The best order of 9 unequal ions in a linear harmonic trap

9 classical particles move on the x axis: 2 of kind A (charge q = 1, trap energy 0.5x²), 4 of kind B (charge q = 6, trap energy 3x²) and 3 of kind C (charge q = 9, trap energy 4.5x²). A pair at distance r adds qq′/r. Find the order in the ground state, and enclose its energy E₀.

Bounds, including the cost of other orders, are rounded outwards (lower ones down, upper ones up), and the closest rival's energy down and its slack up. Percentages come from the printed bounds.

Clusters first. Write each trap energy as kx²/2. The k total 53, so Lagrange's identity bounds the trap energy below by Σ_pairs kk′r²/106, and each pair can be minimized alone.
pair | number | energy | best r | minimum
AA | 1 | (1/106)r² + 1/r | 3.756 | 0.3993
AB | 8 | (3/53)r² + 6/r | 3.756 | 2.3960
AC | 6 | (9/106)r² + 9/r | 3.756 | 3.5940
BB | 6 | (18/53)r² + 36/r | 3.756 | 14.3759
BC | 12 | (27/53)r² + 54/r | 3.756 | 21.5639
CC | 3 | (81/106)r² + 81/r | 3.756 | 32.3458
So E₀ ≥ 483.19. The sum of a triple's three such pair energies has the minimum (certified as below) ABA 5.420 (×4), ACA 7.827 (×3), ABB 20.224 (×12), ACB 28.733 (×24), ACC 41.152 (×6), BBB 48.119 (×4), BCB 63.394 (×18), BCC 83.598 (×12), CCC 108.267 (×1). Each pair lies in 7 triples, and dividing the total by 7 gives E₀ ≥ 524.19. The 126 clusters of 4, divided by 21, give 557.98. The 126 clusters of 5, divided by 35, give 586.30.

In a fixed order each pair energy is convex in x′ − x, so it lies above its tangent at trial positions, a constant force qq′/r². The particles then decouple. With G the net force on one from the others, minimizing kx²/2 − Gx gives E ≥ E_trial − Σ (kx − G)²/(2k) for that whole order. Take ABBCCCBBA at −5.67, −4.39, −2.98, −1.54, 0, 1.54, 2.98, 4.39, 5.67. For each later particle, a row gives the distance, the pair energy and the force on that particle.
A₁ | 1.28, 4.6875, 3.662 | 2.69, 2.2305, 0.829 | 4.13, 2.1792, 0.528 | 5.67, 1.5873, 0.28 | 7.21, 1.2483, 0.173 | 8.65, 0.6936, 0.08 | 10.06, 0.5964, 0.059 | 11.34, 0.0882, 0.008
B₂ | 1.41, 25.5319, 18.108 | 2.85, 18.9474, 6.648 | 4.39, 12.3007, 2.802 | 5.93, 9.1062, 1.536 | 7.37, 4.8847, 0.663 | 8.78, 4.1002, 0.467 | 10.06, 0.5964, 0.059
B₃ | 1.44, 37.5, 26.042 | 2.98, 18.1208, 6.081 | 4.52, 11.9469, 2.643 | 5.96, 6.0403, 1.013 | 7.37, 4.8847, 0.663 | 8.65, 0.6936, 0.08
C₄ | 1.54, 52.5974, 34.154 | 3.08, 26.2987, 8.539 | 4.52, 11.9469, 2.643 | 5.93, 9.1062, 1.536 | 7.21, 1.2483, 0.173
C₅ | 1.54, 52.5974, 34.154 | 2.98, 18.1208, 6.081 | 4.39, 12.3007, 2.802 | 5.67, 1.5873, 0.28
C₆ | 1.44, 37.5, 26.042 | 2.85, 18.9474, 6.648 | 4.13, 2.1792, 0.528
B₇ | 1.41, 25.5319, 18.108 | 2.69, 2.2305, 0.829
B₈ | 1.28, 4.6875, 3.662
particle | G | kx | slack
A₁ | −5.619 | −5.67 | 0.0013
B₂ | −26.621 | −26.34 | 0.0066
B₃ | −17.585 | −17.88 | 0.0073
C₄ | −13.827 | −13.86 | 6.1×10⁻⁵
C₅ | 0 | 0 | 0
C₆ | 13.827 | 13.86 | 6.1×10⁻⁵
B₇ | 17.585 | 17.88 | 0.0073
B₈ | 26.621 | 26.34 | 0.0066
A₉ | 5.619 | 5.67 | 0.0013
The rows' pair energies sum to 13.311 + 75.4675 + 79.1863 + 101.1975 + 84.6062 + 58.6266 + 27.7624 + 4.6875, and the trap adds 222.4083. The minimum for ABBCCCBBA is therefore in [667.222, 667.254].

trial for ABBCCCBBA | lower | upper | gap/E₀
equal spacing 1.4 from −5.6, matched to the equilibrium | 656 | 670 | 2.1%
equilibrium rounded to 0.1 | 663.4 | 667.6 | 0.63%
equilibrium rounded to 0.01 | 667.222 | 667.254 | 0.0048%
equilibrium rounded to 0.001 | 667.250918 | 667.250957 | 5.8×10⁻⁶%
Measured from the final upper bound, the cluster bounds leave 28%, 21%, 16% and 12%.

The closest rival, AABBCCCBB, taken at −5.86, −5.2, −4.13, −2.76, −1.35, 0.19, 1.73, 3.2, 4.68, has the unbalanced forces −0.036, −0.004, 0.258, −0.336, 0.562, −0.694, 0.523, −0.236, −0.046, so it can't go below its energy less its slack, 668.056 − 0.080 = 667.976. Certifying all 636 orders (up to reflection) at their equilibria, in interval arithmetic, took 1.9 s. The table has the lowest 14 and the highest two.
rank | order | spacings | E, at least
1 | ABBCCCBBA | 1.27, 1.42, 1.44, 1.54, 1.54, 1.44, 1.42, 1.27 | 667.250950
2 | AABBCCCBB | 0.66, 1.07, 1.36, 1.41, 1.53, 1.55, 1.46, 1.48 | 668.052
3 | ABBBCCCBA | 1.27, 1.40, 1.23, 1.35, 1.53, 1.61, 1.64, 1.29 | 668.40
4 | ABBCCBCBA | 1.27, 1.42, 1.44, 1.53, 1.34, 1.40, 1.63, 1.28 | 668.46
5 | AABCCCBBB | 0.67, 1.09, 1.59, 1.59, 1.52, 1.36, 1.26, 1.46 | 668.76
6 | ABBCBCCBA | 1.27, 1.41, 1.43, 1.33, 1.33, 1.60, 1.64, 1.29 | 668.79
7 | AABCBCCBB | 0.67, 1.08, 1.57, 1.38, 1.33, 1.54, 1.46, 1.48 | 669.08
8 | ABBCCCBAB | 1.27, 1.42, 1.44, 1.54, 1.54, 1.43, 0.86, 0.92 | 669.13
9 | AABCCBCBB | 0.67, 1.08, 1.58, 1.58, 1.33, 1.34, 1.45, 1.48 | 669.28
10 | ABABCCCBB | 1.26, 0.88, 0.83, 1.40, 1.53, 1.55, 1.46, 1.48 | 669.37
11 | AABBCCBCB | 0.66, 1.07, 1.36, 1.41, 1.52, 1.35, 1.42, 1.70 | 669.46
12 | AABBBCCCB | 0.66, 1.07, 1.35, 1.21, 1.34, 1.53, 1.63, 1.72 | 669.66
13 | ABBCCCABB | 1.27, 1.42, 1.44, 1.54, 1.53, 0.93, 0.80, 1.46 | 669.70
14 | ABCBCBCBA | 1.28, 1.63, 1.39, 1.33, 1.33, 1.39, 1.63, 1.28 | 669.71
635 | CBBAABBCC | 1.54, 1.17, 0.65, 0.33, 0.65, 1.10, 1.35, 1.79 | 686.02
636 | CBBBAABCC | 1.55, 1.18, 1.11, 0.64, 0.33, 0.65, 1.33, 1.79 | 686.06
The first equilibrium's energy is at most 667.250951. So 667.250950 ≤ E₀ ≤ 667.250951, and the ground state is ABBCCCBBA. Any inequivalent order costs at least 0.80 more, about 0.12% of E₀.